Three-index conditions on a few orbitals: triplet PCP with C–P at 2.8 Å, (10e, 10o)

The model geometry, chosen for the triplet, is linear, with these bond lengths in Å: each C–P 1.63. From there C–P1 and C–P2 are set to 2.8 Å, the pieces moving rigidly. H is the Coulomb Hamiltonian of 10 electrons in the 10 natural orbitals of a ³B₁g CASSCF/cc-pVDZ solution, with 13 inner orbitals (5 ag, 1 b₂g, 1 b₃g, 4 b₁u, 1 b₂u, 1 b₃u) kept full. This finite model is defined by its integrals in double precision, and its lower bounds say nothing about the continuum.

Orbitals (D2h labels; main atomic weights):
1 (ag): C 2sσ
2 (b₁u): σ(C–P); P 3p 85%, C 2p 15%
3 (b₂u), 4 (b₃u): π(C–P); P 3p 53%, C 2p 47%
5 (b₂g), 6 (b₃g): nonbonding π; P 3p 100%
7 (b₂u), 8 (b₃u): π*(C–P); C 2p 53%, P 3p 47%
9 (ag): σ*(C–P); P 3p 93%
10 (b₁u): σ*(C–P); C 2p 84%, P 3p 15%

The determinant Φ with occupations |2211220000⟩ and unpaired spins up lies at −718.4714 hartree. E is H's lowest triplet eigenvalue, in millihartree (mEh) from there, and −E will be called the correlation energy. On which orbitals must T1 and T2′ be imposed to mend the DQG lower bound?

Energy bounds are rounded outwards (lower ones down, upper ones up). The gaps and percentages that follow come from the printed numbers.

⟨H⟩ is linear in the one- and two-electron density matrices (the moments), so its minimum under conditions that every state obeys is a lower bound, here certified in interval arithmetic. The minimizing moments are called the optimum. With annihilators a, occupations n = a†a and their total N, ⟨B†B⟩ ≥ 0 for any linear combination B of monomials aa (D), a†a† (Q) or a†a (G). For aaa (T1) or a†aa (T2), the three-electron terms cancel in ⟨B†B + BB†⟩ ≥ 0. T2′ is ⟨B†B + CC†⟩ ≥ 0, where C is of type a†aa and B adds single annihilators to it. With S_z = S = 1, the sum rules are ⟨X(N↑ − 6)⟩ = ⟨X(N↓ − 4)⟩ = ⟨XS₊⟩ = 0 for X = 1 or a†a.

Full CI (3,748 ³B₁g functions) gives a state Ψ with the leading weights |2211111100⟩ 0.045, |2211220000⟩ 0.034, |2212111000⟩ 0.033, |2221110100⟩ 0.033, |2221201000⟩ 0.030, |2212020100⟩ 0.030 and occupations 1.934, 1.264, 1.115, 1.115, 1.017, 1.017, 0.868, 0.868, 0.731, 0.072. With such a weight, Φ may lie well above the Hartree–Fock determinant, which would make relative gaps look smaller. Another triplet lies at most about 0.84 mEh higher, so an optimum may resemble a mixture of states more than Ψ. Ψ proves E ≤ −649.49 and is numerically exact, so a lower bound's gap to that is its own slack. DQG gives E ≥ −706.6 in 0.7 s, a gap of 57.11 mEh, or 8.8% of the correlation energy.

Restricted to k orbitals, T1 and T2′ are matrices with one row for each operator, or C(2k,3) + 2k C(2k,2) + 2k rows. The DQG optimum, with (uncertified) occupations 1.848, 1.520, 1.227, 1.227, 1.007, 1.007, 0.565, 0.565, 0.726, 0.306, violates them by over 10⁻⁵ on 8 of the 45 pairs, 54 of the 120 triples and 154 of the 210 quadruples of orbitals. An eigenvalue is the least value of a condition's mean square over B with coefficients of norm 1. Each line below adds the conditions on one of the most violated sets to DQG, or on all sets of a size at once, as separate matrices.
orbitals | rows | lowest eigenvalue | E ≥ | DQG gap closed
{1,10} | 32 | −0.022 | −705.7 | 1.6%
{1,9} | 32 | −0.022 | −706.2 | 0.7%
{2,9,10} | 116 | −0.051 | −704.1 | 4.4%
{3,6,7} | 116 | −0.043 | −706.3 | 0.5%
{4,5,8} | 116 | −0.043 | −706.3 | 0.5%
{2,3,7,10} | 288 | −0.068 | −705.8 | 1.4%
{2,4,8,10} | 288 | −0.068 | −705.8 | 1.4%
{1,2,9,10} | 288 | −0.057 | −696.9 | 17%
{1,3,7,9} | 288 | −0.051 | −700.6 | 11%
all pairs | 1440 | – | −705.5 | 1.9%

Now grow the best of those quadruples, 1 [C 2sσ], 2 [σ(C–P)] and 9, 10 [σ*(C–P)], by adding each time the orbital that exposes the lowest eigenvalue. The DQG optimum violates T1 on the set. For B = a₁₀↑a₉↑a₂↑ (braces are anticommutators), {B†, B} = n₂↑n₉↑n₁₀↑ + (1−n₂↑)(1−n₉↑)(1−n₁₀↑) = 1 − n₂↑ − n₉↑ − n₁₀↑ + n₂↑n₉↑ + n₂↑n₁₀↑ + n₉↑n₁₀↑ has the mean 0.069 in Ψ, but −0.051 in that optimum.
The DQG optimum violates T2′ on the set. Take B₁ = a†₂↓a₁₀↑a₉↑ and B₂ = a†₉↓a₁₀↑a₂↑.
rounded mean of | Ψ | DQG
{B₁†, B₁} = (1−n₂↓)n₉↑n₁₀↑ + n₂↓(1−n₉↑)(1−n₁₀↑) = n₂↓ − n₂↓n₉↑ − n₂↓n₁₀↑ + n₉↑n₁₀↑ | 0.530 | 0.402
{B₂†, B₂} = n₂↑(1−n₉↓)n₁₀↑ + (1−n₂↑)n₉↓(1−n₁₀↑) | 0.277 | 0.038
{B₁†, B₂} = −[n₁₀↑ + (1−n₁₀↑)]a†₉↑a†₉↓a₂↓a₂↑ = −a†₉↑a†₉↓a₂↓a₂↑ | 0.303 | 0.172
In the last column the cross term's size exceeds the Cauchy–Schwarz limit √(0.402×0.038) = 0.124. For B = B₁ − 2B₂, ⟨B†B + BB†⟩ = 0.402 + 4×0.038 − 4×0.172 = −0.134, against 0.426 in Ψ. With 288 rows on {1,2,9,10} (0.8 s), E ≥ −696.9: 17% of the DQG gap is closed.

Adding orbital 3, 4, 5, 6, 7 or 8 would expose an eigenvalue of −0.020, −0.020, −0.0096, −0.0096, −0.0079 or −0.0079, so 3 [π(C–P)] is next. The previous optimum violates T1 on the enlarged set. Take B₁ = a₃↓a₃↑a₂↑, B₂ = a₁₀↑a₂↓a₂↑, B₃ = a₉↓a₉↑a₂↑ and B₄ = a₁₀↑a₉↑a₁↓, with {B₁†, B₄} = 0.
rounded mean of | Ψ | optimum
{B₁†, B₁} = n₂↑n₃↑n₃↓ + (1−n₂↑)(1−n₃↑)(1−n₃↓) = 1 − n₂↑ − n₃↑ − n₃↓ + n₂↑n₃↑ + n₂↑n₃↓ + n₃↑n₃↓ | 0.25909 | 0.38497
{B₂†, B₂} = n₂↑n₂↓n₁₀↑ + (1−n₂↑)(1−n₂↓)(1−n₁₀↑) | 0.20799 | 0.09305
{B₃†, B₃} = n₂↑n₉↑n₉↓ + (1−n₂↑)(1−n₉↑)(1−n₉↓) | 0.00510 | 0.03167
{B₄†, B₄} = n₁↓n₉↑n₁₀↑ + (1−n₁↓)(1−n₉↑)(1−n₁₀↑) | 0.00857 | 0.00929
{B₁†, B₂} = [n₂↑ + (1−n₂↑)]a†₃↑a†₃↓a₁₀↑a₂↓ = a†₃↑a†₃↓a₁₀↑a₂↓ | −0.00205 | 0.01385
{B₁†, B₃} = [n₂↑ + (1−n₂↑)]a†₃↑a†₃↓a₉↓a₉↑ = a†₃↑a†₃↓a₉↓a₉↑ | −0.00302 | −0.06922
{B₂†, B₃} = [n₂↑ + (1−n₂↑)]a†₂↓a†₁₀↑a₉↓a₉↑ = a†₂↓a†₁₀↑a₉↓a₉↑ | 0.00816 | 0.02732
{B₂†, B₄} = [n₁₀↑ + (1−n₁₀↑)]a†₂↑a†₂↓a₉↑a₁↓ = a†₂↑a†₂↓a₉↑a₁↓ | 0.01680 | 0.00402
{B₃†, B₄} = [n₉↑ + (1−n₉↑)]a†₂↑a†₉↓a₁₀↑a₁↓ = a†₂↑a†₉↓a₁₀↑a₁↓ | −0.00001 | −0.00857
For B = B₁ − 2B₂ + 5B₃ + 5B₄, the last column gives ⟨B†B + BB†⟩ = 0.38497 + 4×0.09305 + 25×0.03167 + 25×0.00929 − 4×0.01385 − 10×0.06922 − 20×0.02732 − 20×0.00402 − 50×0.00857 = −0.02173, against 0.91110 in Ψ.
The previous optimum violates T2′ on the enlarged set. Take B₁ = a†₉↑a₃↓a₁↓ and B₂ = a†₃↑a₉↓a₁↓.
rounded mean of | Ψ | optimum
{B₁†, B₁} = n₁↓n₃↓(1−n₉↑) + (1−n₁↓)(1−n₃↓)n₉↑ = n₉↑ + n₁↓n₃↓ − n₁↓n₉↑ − n₃↓n₉↑ | 0.174 | 0.314
{B₂†, B₂} = n₁↓(1−n₃↑)n₉↓ + (1−n₁↓)n₃↑(1−n₉↓) | 0.071 | 0.006
{B₁†, B₂} = −[n₁↓ + (1−n₁↓)]a†₃↑a†₃↓a₉↓a₉↑ = −a†₃↑a†₃↓a₉↓a₉↑ | 0.003 | 0.069
In the last column the cross term's size exceeds the Cauchy–Schwarz limit √(0.314×0.006) = 0.043. For B = B₁ − 4B₂, ⟨B†B + BB†⟩ = 0.314 + 16×0.006 − 8×0.069 = −0.142, against 1.286 in Ψ. With 580 rows on {1,2,3,9,10} (0.9 s), E ≥ −696.4: 18% of the DQG gap is closed.

Adding orbital 4, 5, 6, 7 or 8 would expose an eigenvalue of −0.028, −0.015, −0.047, −0.049 or −0.013, so 7 [π*(C–P)] is next. The previous optimum violates T1 on the enlarged set. Take B₁ = a₁₀↓a₃↑a₁↓, B₂ = a₁₀↓a₇↑a₁↓ and B₃ = a₁₀↑a₃↓a₁↓.
rounded mean of | Ψ | optimum
{B₁†, B₁} = n₁↓n₃↑n₁₀↓ + (1−n₁↓)(1−n₃↑)(1−n₁₀↓) = 1 − n₁↓ − n₃↑ − n₁₀↓ + n₁↓n₃↑ + n₁↓n₁₀↓ + n₃↑n₁₀↓ | 0.0145 | 0.0934
{B₂†, B₂} = n₁↓n₇↑n₁₀↓ + (1−n₁↓)(1−n₇↑)(1−n₁₀↓) | 0.0167 | 0.0697
{B₃†, B₃} = n₁↓n₃↓n₁₀↑ + (1−n₁↓)(1−n₃↓)(1−n₁₀↑) | 0.0100 | 0.0531
{B₁†, B₂} = [n₁↓n₁₀↓ − (1−n₁↓)(1−n₁₀↓)]a†₃↑a₇↑ = −(1 − n₁↓ − n₁₀↓)a†₃↑a₇↑ | −0.0048 | −0.0623
{B₁†, B₃} = [n₁↓ + (1−n₁↓)]a†₃↑a†₁₀↓a₁₀↑a₃↓ = a†₃↑a†₁₀↓a₁₀↑a₃↓ | 0.0011 | 0.0208
{B₂†, B₃} = [n₁↓ + (1−n₁↓)]a†₇↑a†₁₀↓a₁₀↑a₃↓ = a†₇↑a†₁₀↓a₁₀↑a₃↓ | 0.0025 | 0.0326
For B = B₁ + B₂ − B₃, the last column gives ⟨B†B + BB†⟩ = 0.0934 + 0.0697 + 0.0531 − 2×0.0623 − 2×0.0208 − 2×0.0326 = −0.0152, against 0.0244 in Ψ.
The previous optimum violates T2′ on the enlarged set. Take B₁ = a†₃↑a₇↓a₁↓ and B₂ = a†₁↑a₉↓a₁↓.
rounded mean of | Ψ | optimum
{B₁†, B₁} = n₁↓(1−n₃↑)n₇↓ + (1−n₁↓)n₃↑(1−n₇↓) = n₃↑ − n₁↓n₃↑ + n₁↓n₇↓ − n₃↑n₇↓ | 0.076 | 0.154
{B₂†, B₂} = (1−n₁↑)n₁↓n₉↓ + n₁↑(1−n₁↓)(1−n₉↓) | 0.011 | 0.007
{B₁†, B₂} = −[n₁↓ + (1−n₁↓)]a†₁↑a†₇↓a₉↓a₃↑ = −a†₁↑a†₇↓a₉↓a₃↑ | 0.001 | 0.043
In the last column the cross term's size exceeds the Cauchy–Schwarz limit √(0.154×0.007) = 0.033. For B = B₁ − 3B₂, ⟨B†B + BB†⟩ = 0.154 + 9×0.007 − 6×0.043 = −0.041, against 0.169 in Ψ. With 1,024 rows on {1,2,3,7,9,10} (1.3 s), E ≥ −691.1: 27% of the DQG gap is closed.

Adding orbital 4, 5, 6 or 8 would expose an eigenvalue of −0.033, −0.015, −0.079 or −0.036, so 6 [nonbonding π] is next. With 1,652 rows on {1,2,3,6,7,9,10} (2.6 s), E ≥ −684.6: 39% of the DQG gap is closed.

Adding orbital 4, 5 or 8 would expose an eigenvalue of −0.025, −0.036 or −0.045, so 8 [π*(C–P)] is next. With 2,496 rows on {1,2,3,6,7,8,9,10} (3.2 s), E ≥ −683.3: 41% of the DQG gap is closed.

Adding orbital 4 or 5 would expose an eigenvalue of −0.087 or −0.082, so 4 [π(C–P)] is next. With 3,588 rows on {1,2,3,4,6,7,8,9,10} (5.6 s), E ≥ −674.2: 57% of the DQG gap is closed.

Orbital 5 [nonbonding π] comes last. With 4,960 rows on {1,2,3,4,5,6,7,8,9,10} (10 s), E ≥ −663.16: 76% of the DQG gap is closed, and 13.67 mEh (2.1% of the correlation energy) is left.

So 7 of the 10 orbitals, with 33% of the rows, bring 51% of what all 10 gain.